Random springs in a harmonic zincblende lattice: the zero-point energy

Atoms of mass 1 (A) and 2 (B) on an infinite zincblende lattice of A and B atoms move in three dimensions. A spring along the unit vector d costs ½K(d·(x_i − x_j))², with K = 3 to first neighbours (2 springs per atom) and K = 1 to second neighbours (6 springs per atom). Independently, with probability 3/4, each spring has its stiffness multiplied by 3.
Bound the quantum ground-state energy per atom, e, with ħ = 1.

Bounds and ranges, including those in percent, are rounded outwards (lower ends down, upper ends up). Gaps and other percentages come from the printed bounds.

Let ξ = 1 or 3 be the factor on a spring's stiffness, so that ξ_k = ⟨ξᵏ⟩ = 5/2, 7, 41/2, 61. With D the force-constant matrix in mass-weighted coordinates, e = ½ tr √D per atom. This is 3.4713 to 3.4725 if every ξ = 1, and 6.0125 to 6.0145 if every ξ = 3. It is jointly concave in the ξ's and, as a trace norm, jointly convex in their square roots. By Jensen's inequality, the uniform crystal with ξ = 5/2 gives e ≤ 5.491, and that with ξ = 2.399 ≤ ⟨√ξ⟩² gives e ≥ 5.376. The latter is also the energy of two pure domains, up to rounding.

At most μ₀ = 3 modes per atom can have ω > 0. The moments μ_k = tr Dᵏ per atom are sums over closed walks on the springs. Staying on one has the weight K(1/m_i + 1/m_j), and stepping to another at the same atom ±K/m times the cosine of their angle. Using one spring j times brings a factor ξ_j:
μ₁ = 18ξ₁ = 45
μ₂ = (111/2)ξ₂ + 90ξ₁² = 951
μ₃ = (837/4)ξ₃ + (3159/4)ξ₁ξ₂ + (2619/8)ξ₁³ = 1486431/64
μ₄ = (6969/8)ξ₄ + (7503/2)ξ₁ξ₃ + (24747/16)ξ₂² + (47859/8)ξ₁²ξ₂ + (21399/32)ξ₁⁴ = 311829207/512

Now 2e sums ω over the modes, and μ_k sums ω²ᵏ. By Hölder's inequality, e ≤ ½√(μ₀μ₁) ≤ 5.810 and e ≥ ½√(μ₁³/μ₂) ≥ 4.894. Polynomials that are nonnegative for ω ≥ 0 and have no odd power beyond ω, summed over the modes, do better:
(ω − 3)²(ω − 5)²(ω² + 16ω + 79) = ω⁶ − 83ω⁴ + 3811ω² − 15360ω + 17775 ≥ 0, so 30720e ≤ 17775μ₀ + 3811μ₁ − 83μ₂ + μ₃, or e ≤ 5.505.
ω(ω − 3)²(ω − 5)²(79ω³ + 1264ω² + 7201ω + 15360) = 79ω⁸ − 5597ω⁶ + 145549ω⁴ − 2066175ω² + 3456000ω ≥ 0, so 6912000e ≥ 2066175μ₁ − 145549μ₂ + 5597μ₃ − 79μ₄, or e ≥ 5.271.

Such polynomials with n double roots need the moments up to μ_2n, and the best roots are Gauss nodes. The moments are exact, from an expansion in the fluctuations of ξ with the listed number of terms.
n | μ_2n/μ_(2n−1) | terms | e ≥ | e ≤ | gap/upper bound | seconds from n − 1 to n
2 | 26.2 | 12570 | 5.301 | 5.497 | 3.6% | 0.03
3 | 28.2 | 318126 | 5.399 | 5.465 | 1.2% | 0.8
In all, 5.399 ≤ e ≤ 5.465.

The random mixture lies 0.3% to 1.7% above two pure domains. At other probabilities, with n = 3 or the domains for the lower bound:
probability | μ₁ | μ₂ | e ≥ | e ≤ | excess over domains
0.1 | 21.6 | 229.5 | 3.725 (domains) | 3.777 | at most 1.4%
0.25 | 27 | 369 | 4.120 | 4.201 | 0.2% to 2.3%
0.5 | 36 | 637.5 | 4.783 | 4.859 | 0.8% to 2.5%
0.9 | 50.4 | 1160.7 | 5.758 (domains) | 5.806 | at most 0.83%